An organic radical with 30 nuclei, in a field

An electron spin 1/2 has H = 300 Sᶻ + Σ A S·I (model values, MHz) with 1 × ¹³C (I = 1/2, A = 50), 9 × ²H (I = 1, A = 15), 9 × ²H (I = 1, A = 6), 9 × ¹⁹F (I = 1/2, A = −5) and 2 × ¹H (I = 1/2, A = −30). Bound the lowest energy E at M = Sᶻ + Σ Iᶻ = −35/2, −1/2 and 25/2.

Bounds are rounded outwards (lower ones down, upper ones up), and the pieces' minima and the coefficients in Hψ/ψ are rounded down. Gains and percentages come from the printed bounds.

A star of bonds has no sign problem, so by Perron–Frobenius each group's total spin K is maximal in the lowest state, K = (1/2, 9, 9, 9/2, 1). Give each a piece A S·K + βSᶻ − μm, with m = Sᶻ + Kᶻ. These sum to H − μM if Σβ = 300 + 4μ, and then E ≥ μM + the sum of their minima. Their lower Breit–Rabi levels are −A/4 − μm − ½√(A²(K+½)² + 2Aβm + β²), or AK/2 ± β/2 − μm in the stretched states m = ±(K+½). With μ = 0, β = (172, 92, 36, 0, 0) gives E ≥ −102.061 − 118.020 − 46.824 − 11.250 − 15.000 = −293.155 at every M.

Barta's bound is E ≥ min Hψ/ψ for any ψ > 0, with the off-diagonal elements made negative. View a group as 2K qubits with n up, and take ψ = Π zⁿ. To the diagonal energy, flip-flops add −Σ|A|z(2K − n)/2 with the electron up, and −Σ|A|n/(2z) with it down.

M = −35/2. The basis state Sᶻ = −1/2, Kᶻ = (1/2, −3, −9, −9/2, −1) gives E ≤ −(300 + 50×1/2 − 15×3 − 6×9 + 5×9/2 + 30×1)/2 = −139.25. With μ = −8 the minima are:
  A = 50, β = 48, at m = 0: −12.5 − ½√(50² + 48²) ≥ −47.156
  A = 15, β = 188, at m = −9/2: −3.75 − 36 − ½√(142.5² − 25380 + 188²) ≥ −126.742
  A = 6, β = 75, at m = −17/2: −1.5 − 68 − ½√(57² − 7650 + 75²) ≥ −86.993
  A = −5, β = −25, at m = −5 (stretched): −11.25 + 12.5 − 40 ≥ −38.750
  A = −30, β = −18, at m = −3/2 (stretched): −15 + 9 − 12 ≥ −18.000
So E ≥ −47.156 − 126.742 − 86.993 − 38.750 − 18.000 + 140 = −177.641. With z = (2.03, 1.14, 0.27, 0.151, 0.858), Hψ/ψ is at least:
  electron up, Σn = 6: −179.118 + 75.75n₁ + 16.05n₂ + 3.81n₃ − 2.123n₄ − 2.13n₅, least at (0, 0, 0, 4, 2): −191.87
  electron down, Σn = 7: −69.25 − 37.316n₁ − 14.079n₂ − 14.112n₃ − 14.057n₄ − 2.483n₅, least at (1, 0, 6, 0, 0): −191.238
So E ≥ −191.87 by Barta. Diagonalizing 259 states certifies [−162.496, −162.495], with ⟨Kᶻ⟩ ≈ (0.35, −3.42, −8.64, −4.46, −0.92).

M = −1/2. The basis state Sᶻ = −1/2, Kᶻ = (1/2, 9, −4, −9/2, −1) gives E ≤ −(300 + 50×1/2 + 15×9 − 6×4 + 5×9/2 + 30×1)/2 = −244.25. With μ = −3 the minima are:
  A = 50, β = 101, at m = 0: −12.5 − ½√(50² + 101²) ≥ −68.850
  A = 15, β = 85, at m = 13/2: −3.75 + 19.5 − ½√(142.5² + 16575 + 85²) ≥ −89.258
  A = 6, β = 125, at m = −5/2: −1.5 − 7.5 − ½√(57² − 3750 + 125²) ≥ −70.490
  A = −5, β = −15, at m = −5 (stretched): −11.25 + 7.5 − 15 ≥ −18.750
  A = −30, β = −8, at m = −3/2 (stretched): −15 + 4 − 4.5 ≥ −15.500
So E ≥ −68.850 − 89.258 − 70.490 − 18.750 − 15.500 + 1.5 = −261.348. With z = (2.1, 2.1, 2, 1, 1), Hψ/ψ is at least:
  electron up, Σn = 23: −427.25 + 77.5n₁ + 23.25n₂ + 9n₃, least at (0, 0, 12, 9, 2): −319.25
  electron down, Σn = 24: −69.25 − 36.905n₁ − 11.072n₂ − 4.5n₃, least at (1, 18, 5, 0, 0): −327.951
So E ≥ −327.951 by Barta. Diagonalizing 1966 states certifies [−251.11, −251.10], with ⟨Kᶻ⟩ ≈ (0.48, 8.20, −3.26, −4.47, −0.97).

M = 25/2. The basis state Sᶻ = −1/2, Kᶻ = (1/2, 9, 9, −9/2, −1) gives E ≤ −(300 + 50×1/2 + 15×9 + 6×9 + 5×9/2 + 30×1)/2 = −283.25. With μ = −1.3 the minima are:
  A = 50, β = 173, at m = 0: −12.5 − ½√(50² + 173²) ≥ −102.541
  A = 15, β = 93, at m = 17/2: −3.75 + 11.05 − ½√(142.5² + 23715 + 93²) ≥ −107.450
  A = 6, β = 41, at m = 17/2: −1.5 + 11.05 − ½√(57² + 4182 + 41²) ≥ −38.179
  A = −5, β = −9, at m = −4: 1.25 − 5.2 − ½√(25² − 360 + 9²) ≥ −13.251
  A = −30, β = −3.2, at m = −3/2 (stretched): −15 + 1.6 − 1.95 ≥ −15.350
So E ≥ −102.541 − 107.450 − 38.179 − 13.251 − 15.350 − 16.25 = −293.021. With z = (3.28, 4.45, 12.6, 1, 1), Hψ/ψ is at least:
  electron up, Σn = 36: −1346.4 + 107n₁ + 40.875n₂ + 40.8n₃, least at (0, 7, 18, 9, 2): −325.875
  electron down, Σn = 37: −69.25 − 32.622n₁ − 9.186n₂ − 3.239n₃, least at (1, 18, 18, 0, 0): −325.522
So E ≥ −325.875 by Barta. Diagonalizing 780 states certifies [−286.6431, −286.6430], with ⟨Kᶻ⟩ ≈ (0.50, 8.99, 9.00, −4.49, −0.99).

Each bound's distance from the upper end of E's enclosure, relative to that end's gain below the basis state. The last two bounds optimize a log ψ that is quadratic in the n's:
M | gain | pieces | Barta | quadratic, lower | quadratic, upper
−35/2 | 23.245 | 65% | 126% | −163.25 (3.2%) | −162.480 (0.065%)
−1/2 | 6.85 | 150% | 1122% | −256.09 (73%) | −250.98 (1.8%)
25/2 | 3.393 | 188% | 1156% | −288.19 (46%) | −286.6423 (0.021%)